Envelope bounds from Coulomb and oscillator tangents

(a) A particle in three dimensions has H = −∇² + V with V = 4r² − 1/√(r² + 16) (ħ²/2m = 1). E(n, ℓ) is the level with n radial nodes and angular momentum ℓ. Enclose E(0, 0), E(0, 2) and E(2, 1).
(b) As in (a), with V = 8r² − 1/√(r² + 16).

Bounds are rounded outwards (lower ones down, upper ones up). Percentage gaps come from the rounded numbers as printed.

(a) Here V′ = 8r + r/(r² + 16)^(3/2), and
  (r²V′)′ = 48r²/(r² + 16)^(5/2) + 24r² ≥ 0
  (V′/r)′ = −3r/(r² + 16)^(5/2) ≤ 0
So V is convex in −1/r and concave in r². It lies above each tangent A − Z/r, with levels A − Z²/(2n + 2ℓ + 2)², and below each tangent B + ω²r², with levels B + ω(4n + 2ℓ + 3).

E(0, 0). The best Coulomb contact solves r³V′ = 2, near r = 0.707. At r = 2/3, Z = r²V′ = 64/27 + √37/1369 and A = V + rV′ = 16/3 − 54√37/1369, so E ≥ 16/3 − 54√37/1369 − (32/27 + √37/2738)² > 3.6. For the oscillator r³V′ = 9/2 near 0.866. At r = 4/5, ω² = V′/(2r) = 4 + 125√26/86528 and B = V − rV′/2 = −265√26/5408, so E ≤ −265√26/5408 + 3√(4 + 125√26/86528) < 5.8.

E(0, 2). The best Coulomb contact solves r³V′ = 18, near r = 1.22. At r = 5/4, Z = r²V′ = 125/8 + 125√281/78961 and A = V + rV′ = 75/4 − 1024√281/78961, so E ≥ 75/4 − 1024√281/78961 − (125/48 + 125√281/473766)² > 11.7. For the oscillator r³V′ = 49/2 near 1.32. At r = 4/3, ω² = V′/(2r) = 4 + 27√10/12800 and B = V − rV′/2 = −63√10/800, so E ≤ −63√10/800 + 7√(4 + 27√10/12800) < 13.8.

E(2, 1). The best Coulomb contact solves r³V′ = 32, near r = 1.41. At r = 3/2, Z = r²V′ = 27 + 27√73/5329 and A = V + rV′ = 27 − 128√73/5329, so E ≥ 27 − 128√73/5329 − (27/8 + 27√73/42632)² > 15.3. For the oscillator r³V′ = 169/2 near 1.80. At r = 5/3, ω² = V′/(2r) = 17603/4394 and B = V − rV′/2 = −1089/4394, so E ≤ −1089/4394 + 13√(17603/4394) < 25.8.

The bounds, and their gap as a share of the state's kinetic energy, are
level | lower | upper | numerical (uncertified) | kinetic energy (uncertified) | gap
E(0, 0) | 3.6 | 5.8 | 5.76 | 3.00 | 73%
E(0, 2) | 11.7 | 13.8 | 13.76 | 7.01 | 30%
E(2, 1) | 15.3 | 25.8 | 25.77 | 13.0 | 81%

(b) Here V′ = 16r + r/(r² + 16)^(3/2), and
  (r²V′)′ = 48r²/(r² + 16)^(5/2) + 48r² ≥ 0
  (V′/r)′ = −3r/(r² + 16)^(5/2) ≤ 0
So V is convex in −1/r and concave in r².

E(0, 0). The best Coulomb contact solves r³V′ = 2, near r = 0.594. At r = 3/5, Z = r²V′ = 432/125 + 27√409/167281 and A = V + rV′ = 216/25 − 2000√409/167281, so E ≥ 216/25 − 2000√409/167281 − (216/125 + 27√409/334562)² > 5.4. For the oscillator r³V′ = 9/2 near 0.728. At r = 2/3, ω² = V′/(2r) = 8 + 27√37/21904 and B = V − rV′/2 = −225√37/5476, so E ≤ −225√37/5476 + 3√(8 + 27√37/21904) < 8.3.

E(0, 2). The best Coulomb contact solves r³V′ = 18, near r = 1.03. At r = 1, Z = r²V′ = 16 + √17/289 and A = V + rV′ = 24 − 16√17/289, so E ≥ 24 − 16√17/289 − (8/3 + √17/1734)² > 16.6. For the oscillator r³V′ = 49/2 near 1.11. At r = 7/6, ω² = V′/(2r) = 125108/15625 and B = V − rV′/2 = −3897/15625, so E ≤ −3897/15625 + 7√(125108/15625) < 19.6.

E(2, 1). The best Coulomb contact solves r³V′ = 32, near r = 1.19. At r = 5/4, Z = r²V′ = 125/4 + 125√281/78961 and A = V + rV′ = 75/2 − 1024√281/78961, so E ≥ 75/2 − 1024√281/78961 − (125/32 + 125√281/631688)² > 21.9. For the oscillator r³V′ = 169/2 near 1.52. At r = 3/2, ω² = V′/(2r) = 8 + 4√73/5329 and B = V − rV′/2 = −155√73/5329, so E ≤ −155√73/5329 + 13√(8 + 4√73/5329) < 36.6.

The bounds, and their gap as a share of the state's kinetic energy, are
level | lower | upper | numerical (uncertified) | kinetic energy (uncertified) | gap
E(0, 0) | 5.4 | 8.3 | 8.24 | 4.24 | 68%
E(0, 2) | 16.6 | 19.6 | 19.56 | 9.90 | 30%
E(2, 1) | 21.9 | 36.6 | 36.54 | 18.4 | 80%